Exact dimer ground states of a spin-(½, ½, 1, 1) chain with two dimers per cell

Each cell n ∈ ℤ has spins aₙ, bₙ, cₙ and dₙ of lengths ½, ½, 1 and 1 (ħ = 1), in that order. With Tₙ = aₙ + bₙ and Uₙ = cₙ + dₙ,

H = D + λV, D = Σₙ [0.5 Tₙ² + 0.5 Uₙ²], V = Σₙ [dₙ·Tₙ₊₁ + 2 bₙ₊₁·Tₙ + aₙ₊₁·Uₙ].

Singlets on these dimers have energy 0. Bracket the range −λ₋ ≤ λ ≤ λ₊ in which no state is lower.

Bounds are rounded outwards (lower ones down, upper ones up), but values after ≈ are rounded to the nearest. Percentages come from the printed bounds.

If C is a spin, or a sum of spins, outside a dimer of total spin T, and has length at most ℓ, then −r T²/2 ≤ C·T ≤ ℓ T²/2, with r = 1 for ℓ = ½ and ℓ + 1 otherwise, the triplet being the worst case. H ≥ 0 as long as each dimer's term in D pays for its terms in λV.

For λ > 0, the terms of V, grouped by dimer, obey (dₙ₋₁ + bₙ₊₁)·Tₙ + bₙ₊₁·Tₙ ≥ −(5/2 + 1) Tₙ²/2 and aₙ₊₁·Uₙ ≥ −Uₙ²/2, so λ₊ ≥ 2/7. H is also the sum of the translates of

0.35 T₁² + 0.15 T₂² + 0.5 U₁² + λ[d₁·T₂ + 2 b₂·T₁ + a₂·U₁],

which on a₁…b₂ first turns negative at |λ| = 0.3824 for total spin 0, 0.3825 for 1, 0.7927 for 2 and 3.1803 for 3 (and no sooner for any other), so λ₊ ≥ 0.382.

Any state with ⟨λV⟩ < 0 wins once |λ| > ⟨D⟩/|⟨V⟩|. Trial states that gained little or nothing are left out. As a product state that repeats every cell, couple a₁ with b₂ to a singlet, so that ⟨a₁·b₂⟩ = −3/4; couple c₁ with d₁ to a singlet, so that ⟨c₁·d₁⟩ = −2. Per cell this has ⟨D⟩ = 3/4 and ⟨V⟩ = −3/2, so λ₊ ≤ 1/2. Matrix-product states of bond dimension χ give λ₊ ≤ 1.4312/2.9654 ≤ 0.4827 (χ = 4), 0.9749/2.3537 ≤ 0.4142 (χ = 8) and 0.8566/2.0916 ≤ 0.4096 (χ = 16). The shares printed above for a₁…b₂ are rounded, so its optimized bound below is higher. Sharing each term among its copies in a cluster, equally or optimally, gives these lower bounds on λ₊:

best cluster tried of each length | equal shares | optimized | short of 0.4096 by | time
a₁…b₂ | 0.351 | 0.383 | 6.5% | 0.03 s
d₁…b₃ | 0.263 | 0.384 | 6.3% | 0.05 s
c₁…b₃ | 0.335 | 0.389 | 5.0% | 0.2 s
b₁…b₃ | 0.335 | 0.389 | 5.0% | 0.6 s
a₁…b₃ | 0.371 | 0.398 | 2.8% | 3 s

So 0.398 ≤ λ₊ ≤ 0.4096. The lower bound comes from the row a₁…b₃, and the upper from the state with χ = 16, by separate certificates that are not printed.

For λ < 0, the terms of −V, grouped by dimer, obey −(dₙ₋₁ + bₙ₊₁)·Tₙ − bₙ₊₁·Tₙ ≥ −(3/2 + 1/2) Tₙ²/2 and −aₙ₊₁·Uₙ ≥ −(1/2) Uₙ²/2, so λ₋ ≥ 1/2. H is also the sum of the translates of

0.325 T₁² + 0.175 T₂² + 0.5 U₁² + λ[d₁·T₂ + 2 b₂·T₁ + a₂·U₁],

which on a₁…b₂ first turns negative at |λ| = 1.1642 for total spin 0, 0.6701 for 1, 0.6859 for 2 and 0.9227 for 3 (and no sooner for any other), so λ₋ ≥ 0.67.

As a product state that repeats every cell, couple d₁ + b₂ (spin 3/2) with c₁ to total spin ½, pointing up, so that ⟨c₁·d₁⟩ = −5/3, ⟨c₁·b₂⟩ = −5/6, ⟨dᶻ₁⟩ = 5/9, ⟨bᶻ₂⟩ = 5/18 and ⟨cᶻ₁⟩ = −1/3; point a₁ up. Per cell this has ⟨D⟩ = 11/9 and ⟨V⟩ = 107/81, so λ₋ ≤ 99/107 ≈ 0.9252. The best state of a finite run, with singlets elsewhere, gives λ₋ ≤ 0.7791 on c₁…b₃ (total spin 1). Matrix-product states give λ₋ ≤ 1.2413/1.7704 ≤ 0.7012 (χ = 4), 1.1675/1.6862 ≤ 0.6924 (χ = 8), 1.0340/1.4958 ≤ 0.6913 (χ = 16) and 0.9449/1.3686 ≤ 0.6905 (χ = 32). The shares printed above for a₁…b₂ are rounded, so its optimized bound below is higher. Clusters give these lower bounds on λ₋:

best cluster tried of each length | equal shares | optimized | short of 0.6905 by | time
a₁…b₂ | 0.585 | 0.673 | 2.5% | 0.02 s
a₁…c₂ | 0.585 | 0.673 | 2.5% | 0.03 s
c₁…b₃ | 0.516 | 0.6749 | 2.3% | 0.1 s
b₁…b₃ | 0.516 | 0.6749 | 2.3% | 0.4 s
a₁…b₃ | 0.558 | 0.680 | 1.5% | 2 s

So 0.68 ≤ λ₋ ≤ 0.6905. The lower bound comes from the row a₁…b₃, and the upper from the state with χ = 32, by separate certificates that are not printed.